Random pinning in a harmonic ABB chain: the zero-point energy

Atoms of mass 1 (A) and 2 (B) on the infinite ABB chain (the pattern A, B, B repeats) have one displacement x each. An A site (1/3 of all) has 2 AB bonds, and a B site has 1 AB bond and 1 BB bond. A bond costs ½K(x_i − x_j)², with K = 1 (AB) and 2 (BB), and each A site has a tether ½x². Independently, with probability 1/2, each tether has its stiffness multiplied by 9.
Bound the quantum ground-state energy per atom, e, with ħ = 1.

Bounds and ranges, including those in percent, are rounded outwards (lower ends down, upper ends up). Gaps and other percentages come from the printed bounds.

Let ξ = 1 or 9 be the factor on a tether's stiffness, so that ξ_k = ⟨ξᵏ⟩ = 5, 41, 365, 3281. With D the force-constant matrix in mass-weighted coordinates, e = ½ tr √D per atom. This is 0.647727 to 0.647728 if every ξ = 1, and 0.927873 to 0.927874 if every ξ = 9. It is jointly concave in the ξ's and, as a trace norm, jointly convex in their square roots. By Jensen's inequality, the uniform crystal with ξ = 5 gives e ≤ 0.8128, and that with ξ = 4 = ⟨√ξ⟩² gives e ≥ 0.7785. Raising one ξ lowers D^(−1/2), and with it the slope of e in any other, so e is also concave in the probability. Two pure domains thus give e ≥ 1/2 × 0.647727 + 1/2 × 0.927873 ≥ 0.7878.

At most μ₀ = 1 mode per atom can have ω > 0. The moments μ_k = tr Dᵏ per atom are sums over closed walks on the atoms. Staying has the weight (2 + ξ)/m on A and 3/m on B, and stepping along a bond −K/m. Using one tether j times brings a factor ξ_j:
μ₁ = 5/3 + (1/3)ξ₁ = 10/3
μ₂ = 25/6 + (4/3)ξ₁ + (1/3)ξ₂ = 49/2
μ₃ = 137/12 + 5ξ₁ + 2ξ₂ + (1/3)ξ₃ = 2881/12
μ₄ = 785/24 + 18ξ₁ + (28/3)ξ₂ + (8/3)ξ₃ + (1/3)ξ₄ = 20579/8

Now 2e sums ω over the modes, and μ_k sums ω²ᵏ. By Hölder's inequality, e ≤ ½√(μ₀μ₁) ≤ 0.9129 and e ≥ ½√(μ₁³/μ₂) ≥ 0.6147. Polynomials that are nonnegative for ω ≥ 0 and have no odd power beyond ω, summed over the modes, do better:
(ω − 1.5)²(ω − 3)²(ω² + 9ω + 24.75) = ω⁶ − 27ω⁴ + 379.6875ω² − 820.125ω + 501.1875 ≥ 0, so 1640.25e ≤ 501.1875μ₀ + 379.6875μ₁ − 27μ₂ + μ₃, or e ≤ 0.8203.
ω(ω − 1.5)²(ω − 3.5)²(484ω³ + 4840ω² + 16741ω + 21000) = 484ω⁸ − 14477ω⁶ + 143545.75ω⁴ − 641076.1875ω² + 578812.5ω ≥ 0, so 1157625e ≥ 641076.1875μ₁ − 143545.75μ₂ + 14477μ₃ − 484μ₄, or e ≥ 0.7348.

Such polynomials with n double roots need the moments up to μ_2n, and the best roots are Gauss nodes. The moments are exact, from an expansion in the fluctuations of ξ with the listed number of terms.
n | μ_2n/μ_(2n−1) | terms | e ≥ | e ≤ | gap/upper bound | seconds from n − 1 to n
2 | 10.7 | 14 | 0.743 | 0.814 | 8.7% | 0.002
3 | 11.1 | 23 | 0.7691 | 0.7914 | 2.8% | 0.002
4 | 11.1 | 35 | 0.7853 | 0.7885 | 0.41% | 0.002
5 | 11.1 | 52 | 0.78613 | 0.78823 | 0.27% | 0.002
6 | 11.1 | 75 | 0.78696 | 0.78811 | 0.15% | 0.002
8 | 11.1 | 143 | 0.787893 | 0.787968 | 0.0095% | 0.003
10 | 11.1 | 252 | 0.787930 | 0.787965 | 0.0044% | 0.003
12 | 11.1 | 435 | 0.787959 | 0.787962 | 0.00038% | 0.004
In all, 0.787959 ≤ e ≤ 0.787962.

The random mixture lies 0.020% to 0.021% above two pure domains. At other probabilities, with n = 15:
probability | μ₁ | μ₂ | e ≥ | e ≤ | excess over domains
0.1 | 34/15 | 287/30 | 0.675799 | 0.675802 | 0.008% to 0.009%
0.25 | 8/3 | 91/6 | 0.717884 | 0.717887 | 0.016% to 0.018%
0.75 | 4 | 203/6 | 0.857956 | 0.857957 | 0.013% to 0.015%
0.9 | 4.4 | 1183/30 | 0.899916 | 0.899917 | 0.006% to 0.007%